Ground-state positivity for a compass model in a field on a square

Each site has a spin ½ with Pauli matrices X, Y, Z, and a string is a product of these. Without a trial state, bound ⟨O⟩ from below in every ground state, for
  (a) H = −2Z₁Z₂ − 2X₁X₄ − 2X₂X₃ − 2Z₃Z₄ − Z₁ − Z₂ − Z₃ − Z₄
    O = Z₃Z₄
  (b) H = −X₁X₂ − Z₁Z₄ − Z₂Z₃ − X₃X₄ − 2X₁ − 2X₂ − 2X₃ − 2X₄ − 2Z₁ − 2Z₂ − 2Z₃ − 2Z₄
    O = Z₁Z₄

Lower bounds are rounded down. Percentages come from the rounded numbers as printed.

(a) No operator A can lower a ground state's energy E₀, so ⟨A†[H, A]⟩ = ⟨A†(H − E₀)A⟩ ≥ 0. Write Re for the Hermitian part. Take
  A₁ = Y₃ − iX₃Z₄ − 2iX₃ + Y₃Z₄
    [H, A₁] = 4X₁X₃Y₄ + 4iX₁Y₃Y₄ − 4iX₂Z₃ − 4iX₂Z₃Z₄ + 6iX₃Z₄ − 8Y₃ − 10Y₃Z₄ + 6iX₃
    Re(A₁†[H, A₁]) = −36 + 8X₁X₄ − 8X₁Z₃X₄ + 8X₂X₃ + 8X₂X₃Z₄ + 40Z₃Z₄ − 36Z₄ + 38Z₃
  A₂ = Y₄ − iZ₃X₄ + Z₃Y₄ − 2iX₄
    [H, A₂] = −4iX₁Z₄ − 4iX₁Z₃Z₄ + 4X₂Y₃X₄ + 4iX₂Y₃Y₄ + 6iZ₃X₄ − 8Y₄ + 6iX₄ − 10Z₃Y₄
    Re(A₂†[H, A₂]) = −36 + 8X₁X₄ + 8X₁Z₃X₄ + 8X₂X₃ − 8X₂X₃Z₄ + 40Z₃Z₄ + 38Z₄ − 36Z₃
Let W = Re(A₁†[H, A₁]) + Re(A₂†[H, A₂]), and compare it with O term by term:
operator | coefficient in W | in 80·O
Z₃Z₄ | 40 + 40 = 80 | 80
X₁X₄ | 8 + 8 = 16 | 0
X₁Z₃X₄ | −8 + 8 = 0 | 0
X₂X₃ | 8 + 8 = 16 | 0
X₂X₃Z₄ | 8 − 8 = 0 | 0
Z₄ | −36 + 38 = 2 | 0
Z₃ | 38 − 36 = 2 | 0
1 | −36 − 36 = −72 | 0
So 80·O = W + 72 − 16X₁X₄ − 16X₂X₃ − 2Z₄ − 2Z₃. As ⟨W⟩ ≥ 0 and no string's mean exceeds 1 in size, ⟨O⟩ ≥ (72 − 16 − 16 − 2 − 2)/80 = 0.45.

Numerically (uncertified) the mean is 0.891, of which the bound proves 51%.

(b) Squares have nonnegative means in any state. A commutator with H has mean 0 in any eigenstate. Take
  A₁ = 7X₁ + iY₁Z₄ + 4iY₁
    [H, A₁] = 2Z₁X₂Z₄ + 8Z₁X₂ − 14iY₁Z₄ − 18X₁ − 12X₁Z₄ − 2Y₁X₃Y₄ + 4Z₁Z₄ + 16Z₁ − 4Y₁Y₄ − 28iY₁
    Re(A₁†[H, A₁]) = −252 + 34X₁X₂ + 164Z₁Z₄ − 168Z₄ + 2X₃X₄ + 68X₁ + 4X₄ + 280Z₁ + 16X₁X₂Z₄ + 32X₁Z₄
  A₂ = 3X₄ + 2iY₄
    [H, A₂] = −6iZ₁Y₄ − 4Z₁X₄ + 4X₃Z₄ + 8Z₄ − 12iY₄ − 8X₄
    Re(A₂†[H, A₂]) = −48 + 26Z₁Z₄ − 24Z₁ + 8X₃X₄ + 16X₄ + 52Z₄
  A₃ = 4 + 7Z₁Z₄ − 2X₁ − 7Z₁ − 2iZ₁X₃Y₄ − 4iZ₁Y₄
    A₃†A₃ = 138 + 56Z₁Z₄ − 16X₁ − 56Z₁ − 98Z₄ − 28X₃X₄ − 56X₄ + 8Y₁X₃Y₄ + 16Y₁Y₄ + 16X₃
  i[H, Y₁Z₄]/2 = Z₁X₂Z₄ − X₁ − Y₁X₃Y₄ + 2Z₁Z₄ − 2Y₁Y₄ − 2X₁Z₄, whose mean is 0
Let W = Re(A₁†[H, A₁]) + 7Re(A₂†[H, A₂]) + 2A₃†A₃ + 16(i[H, Y₁Z₄]/2):
operator | in W | in 490·O
Z₁Z₄ | 164 + 7·26 + 2·56 + 16·2 = 490 | 490
X₁X₂ | 34 | 0
Z₄ | −168 + 7·52 + 2·(−98) = 0 | 0
X₃X₄ | 2 + 7·8 + 2·(−28) = 2 | 0
X₁ | 68 + 2·(−16) + 16·(−1) = 20 | 0
X₄ | 4 + 7·16 + 2·(−56) = 4 | 0
Z₁ | 280 + 7·(−24) + 2·(−56) = 0 | 0
X₁X₂Z₄ | 16 | 0
X₁Z₄ | 32 + 16·(−2) = 0 | 0
Y₁X₃Y₄ | 2·8 + 16·(−1) = 0 | 0
Y₁Y₄ | 2·16 + 16·(−2) = 0 | 0
X₃ | 2·16 = 32 | 0
Z₁X₂Z₄ | 16 | 0
1 | −252 + 7·(−48) + 2·138 = −312 | 0
So 490·O = W + 312 − 34X₁X₂ − 2X₃X₄ − 20X₁ − 4X₄ − 16X₁X₂Z₄ − 32X₃ − 16Z₁X₂Z₄. Thus ⟨O⟩ ≥ (312 − 34 − 2 − 20 − 4 − 16 − 32 − 16)/490 = 94/245 ≥ 0.3836.

Numerically the mean is 0.535, of which the bound proves 72%.